Critical couplings of the tail 1/r⁷ + 1/r¹⁴ outside a hard core in two dimensions, from Birman–Schwinger traces

In the continuum in two dimensions, H = −∇² − g v(r) (ħ = 1, mass ½), with v(r) = 1/r⁷ + 1/r¹⁴ outside a hard core at r = 1, where the wavefunction vanishes. Bound states with |m| = 1 appear at couplings g₁ < g₂ < …. Bound the first two from the sums Tₙ = Σⱼ gⱼ⁻ⁿ, then repeat for |m| = 2 and for |m| = 3.

Bounds are rounded outwards (lower ones down, upper ones up). Percentages come from the printed numbers.

At zero energy the decaying radial function is f/r, with f″ − f′/r = −g v f and f(∞) = 1. It fits the core when the Jost function D(g) = f(1) vanishes. In f = Σ(−g)ⁿfₙ, with f₀ = 1, the step from v fₙ to fₙ₊₁ turns r^(−p) into r^(2−p)/((p − 2)p). With D = Σ(−g)ⁿdₙ:

v f₀ = 1/r⁷ + 1/r¹⁴
f₁ = 1/(35r⁵) + 1/(168r¹²)
d₁ = 1/35 + 1/168 = 29/840 ≈ 0.03452381
v f₁ = 1/(35r¹²) + 29/(840r¹⁹) + 1/(168r²⁶)
f₂ = 1/(4200r¹⁰) + 29/(271320r¹⁷) + 1/(104832r²⁴)
d₂ = 1/4200 + 29/271320 + 1/104832 = 300107/846518400 ≈ 0.0003545192
d₃ ≈ 1.723555×10⁻⁶, d₄ ≈ 4.868902×10⁻⁹, d₅ ≈ 8.977884×10⁻¹², d₆ ≈ 1.164912×10⁻¹⁴

Decimals are shown rounded, and later steps use unrounded values. D is the determinant Π(1 − g/gⱼ) of a positive kernel, so T₁ = d₁, T₂ = d₁T₁ − 2d₂, and so on by Newton's identities:

T₂ = 841/705600 − 300107/423259200 = 47687/98760480 ≈ 0.0004828551
T₃ ≈ 0.000016669997 − 0.000012239352 + 5.170665×10⁻⁶ ≈ 9.601310×10⁻⁶
T₄ ≈ 3.314738×10⁻⁷ − 1.711814×10⁻⁷ + 5.950369×10⁻⁸ − 1.947561×10⁻⁸ ≈ 2.003205×10⁻⁷
T₅ ≈ 4.221002×10⁻⁹, T₆ ≈ 8.914507×10⁻¹¹

Positivity means Tₙ^(−1/n) < g₁ < Tₙ₋₁/Tₙ. By Bonferroni's inequalities, the first zero of D cut off at order n is a lower bound for odd n and an upper one for even n. A validated node count gives 47.315241 < g₁ < 47.315242, and brackets give each printed bound's relative error, from the middle of that interval.

n | Tₙ^(−1/n) | Tₙ₋₁/Tₙ | zero at order n
1 | 28.9 (39%) | none | 28.9 (39%)
2 | 45.5 (3.8%) | 71.5 (51%) | none
3 | 47.04 (0.58%) | 50.3 (6.3%) | 45.5 (3.8%)
4 | 47.268 (0.10%) | 47.93 (1.3%) | 47.51 (0.41%)
5 | 47.3060 (0.020%) | 47.46 (0.31%) | 47.303 (0.026%)
6 | 47.3133 (0.0041%) | 47.350 (0.073%) | 47.31578 (0.0011%)

Four traces also define a 2×2 Ritz problem, (T₁ − gT₂)(T₃ − gT₄) = (T₂ − gT₃)², or g² − 502.0873g + 21654.50 = 0. Its roots G₁ ≈ 47.6514 and G₂ ≈ 454.44 give g₁ ≤ 47.66, 1.8 times closer than T₃/T₄, and g₂ ≤ 455. Taking G₂⁻⁴ ≈ 2.34×10⁻¹¹ out of T₄ raises that trace's bound from 47.2681 to g₁ ≥ 47.2695, which removes 3.0% of its error. Taking G₁⁻² ≈ 0.00044040 out of T₂ gives g₂ ≥ 153, which is 20% below the node count's g₂ ≈ 190.20.

For |m| = 2, the divisor is (p − 2)(p + 2):
v f₀ = 1/r⁷ + 1/r¹⁴
f₁ = 1/(45r⁵) + 1/(192r¹²)
d₁ = 1/45 + 1/192 = 79/2880 ≈ 0.02743056
v f₁ = 1/(45r¹²) + 79/(2880r¹⁹) + 1/(192r²⁶)
f₂ = 1/(6300r¹⁰) + 79/(1028160r¹⁷) + 1/(129024r²⁴)
d₂ = 1/6300 + 79/1028160 + 1/129024 = 40027/164505600 ≈ 0.0002433169
d₃ ≈ 1.062547×10⁻⁶, d₄ ≈ 2.757893×10⁻⁹
T₂ = 6241/8294400 − 40027/82252800 = 52471/197406720 ≈ 0.0002658015
T₃ ≈ 7.2910825×10⁻⁶ − 6.6743190×10⁻⁶ + 3.1876413×10⁻⁶ ≈ 3.804405×10⁻⁶
T₄ ≈ 1.0435694×10⁻⁷ − 6.467401×10⁻⁸ + 2.914626×10⁻⁸ − 1.103157×10⁻⁸ ≈ 5.779762×10⁻⁸
Then g² − 645.7564g + 37906.70 = 0, so 64.49 ≤ g₁ ≤ 65.31 and, from T₂, 178 ≤ g₂ ≤ 581.

For |m| = 3, the divisor is (p − 2)(p + 4):
v f₀ = 1/r⁷ + 1/r¹⁴
f₁ = 1/(55r⁵) + 1/(216r¹²)
d₁ = 1/55 + 1/216 = 271/11880 ≈ 0.02281145
v f₁ = 1/(55r¹²) + 271/(11880r¹⁹) + 1/(216r²⁶)
f₂ = 1/(8800r¹⁰) + 271/(4645080r¹⁷) + 1/(155520r²⁴)
d₂ = 1/8800 + 271/4645080 + 1/155520 = 596677/3344457600 ≈ 0.0001784077
d₃ ≈ 7.080017×10⁻⁷, d₄ ≈ 1.701140×10⁻⁹
T₂ = 73441/141134400 − 596677/1672228800 = 902509/5518355040 ≈ 0.0001635467
T₃ ≈ 3.730738×10⁻⁶ − 4.069738×10⁻⁶ + 2.124005×10⁻⁶ ≈ 1.785005×10⁻⁶
T₄ ≈ 4.071855×10⁻⁸ − 2.917800×10⁻⁸ + 1.615054×10⁻⁸ − 6.804560×10⁻⁹ ≈ 2.088653×10⁻⁸
Then g² − 803.3743g + 60827.73 = 0, so 83.18 ≤ g₁ ≤ 84.7 and, from T₂, 204 ≤ g₂ ≤ 719.

In these two cases node counts give g₁ ≈ 64.605 and 83.394, and g₂ ≈ 227.50 and 266.41, so g₂/g₁ goes from 4.02 to 3.52 and 3.19. Bargmann's 1/T₁ now falls short of g₁ by 44% and 47%, and T₂^(−1/2) by 5.1% and 6.2%. Since 84.7 < 153, the first |m| = 3 level binds before the second |m| = 1 level.